Thermal correlation of the spin-½ Heisenberg antiferromagnet on the NbO net with two types of bond at T = 12

The infinite NbO net has sites A, B and C in each cell (x,y,z). With a bare letter meaning cell 0, the bonds of type 1 are the translates of A–B, A–B(−1,−1,0), A–C and A–C(−1,0,−1); those of type 2 are the translates of B–C(0,1,0) and B–C(0,0,−1). Each site has Pauli matrices σ = (X, Y, Z), and H is the sum of σᵢ·σⱼ over bonds of type 1 and (1/2) σᵢ·σⱼ over bonds of type 2. Bound ⟨Z₁Z₂⟩, where spin 1 is on A and spin 2 is on B, in any equilibrium state at temperature T = 12 that has all of H's symmetries.

Bounds are rounded outwards (lower ones down, upper ones up), unless marked "about". Gaps come from the printed numbers.

In equilibrium no local operator a can lower the free energy, which gives the energy–entropy balance ⟨a†[H,a]⟩/T ≥ ⟨a†a⟩ ln(⟨a†a⟩/⟨aa†⟩). The right side is convex, and so at least its tangent (1 + t)⟨a†a⟩ − c⟨aa†⟩ whenever c ≥ eᵗ.

Number the nearby sites 3 = B(−1,−1,0), 4 = C, 5 = C(−1,0,−1), 6 = A(1,1,0), 7 = C(0,1,0), 8 = C(0,0,−1). Then [H, Z₁] = −2iY₁X₂ + 2iX₁Y₂ − 2iY₁X₃ + 2iX₁Y₃ − 2iY₁X₄ + 2iX₁Y₄ − 2iY₁X₅ + 2iX₁Y₅, and so on. Symmetry, with complex conjugation, reduces the averages needed below to m₁ = ⟨Z₁Z₂⟩, m₂ = ⟨Z₂Z₇⟩, m₃ = ⟨Z₁Z₆⟩, m₄ = ⟨Z₁Z₇⟩, m₅ = ⟨Z₂Z₃⟩ and m₆ = ⟨Z₂Z₄⟩. Each inequality is scaled to whole numbers.

For a lower bound:
a = X₂ − X₁ − iY₁Z₂ + iZ₁Y₂ has ⟨a†a⟩ = 4 − 12m₁, ⟨aa†⟩ = 4 + 4m₁ and ⟨a†[H,a]⟩ = 16 − 96m₁ − 12m₂ + 12m₃ + 12m₄ + 12m₅ + 24m₆, and with t = 1, c = 11/4 gives 13 + 81m₁ − 3m₂ + 3m₃ + 3m₄ + 3m₅ + 6m₆ ≥ 0.
The positive operator (1 + X₂X₇)(1 − X₁X₇) gives 1 − m₁ + m₂ − m₄ ≥ 0.
The positive operator (1 − X₁X₆)(1 − Y₁Y₆) gives 1 − 3m₃ ≥ 0.
The positive operator (1 − X₂X₄)(1 − Y₂Y₄) gives 1 − 3m₆ ≥ 0.
The positive operator (1 − X₂X₃)(1 − Y₂Y₃) gives 1 − 3m₅ ≥ 0.
Added with weights 1, 3, 1, 2, 1, these make 20 + 78m₁ ≥ 0. So m₁ ≥ −10/39, about −0.256.

For an upper bound:
a = X₁ has ⟨a†a⟩ = 1, ⟨aa†⟩ = 1 and ⟨a†[H,a]⟩ = −16m₁, and with t = 0, c = 1 gives −m₁ ≥ 0.
So m₁ ≤ 0.

Imposing this for every a on k connected sites, at 12 equally spaced t up to ±0.6875, with stationarity and positive density matrices on k + 1 sites, is a semidefinite program. Gaps are relative to the size of a 14-site cluster's uncertified −0.088.
k | shapes of k sites | unknown averages | m₁ ≥ | m₁ ≤ | gap | time
1 | 2 | 2 | −1.000 | 0.002 | 1139% | 0.1 s
2 | 2 | 7 | −0.209 | −0.057 | 173% | 0.2 s
3 | 5 | 51 | −0.128 | −0.067 | 69% | 2 s

At k = 3, the range is [−0.556, 0.334] without the balance inequalities, [−0.265, −0.067] with only the negative t, [−0.128, −0.058] with only the positive t, and [−0.128, −0.066] with four t up to ±0.5625. Leaving out stationarity changes neither end by as much as 0.001. At other temperatures, with the t spaced to suit, it is [−0.023, −0.019] at T = 48, [−0.051, −0.037] at T = 24, [−0.340, −0.103] at T = 6 and [−0.552, −0.120] at T = 3.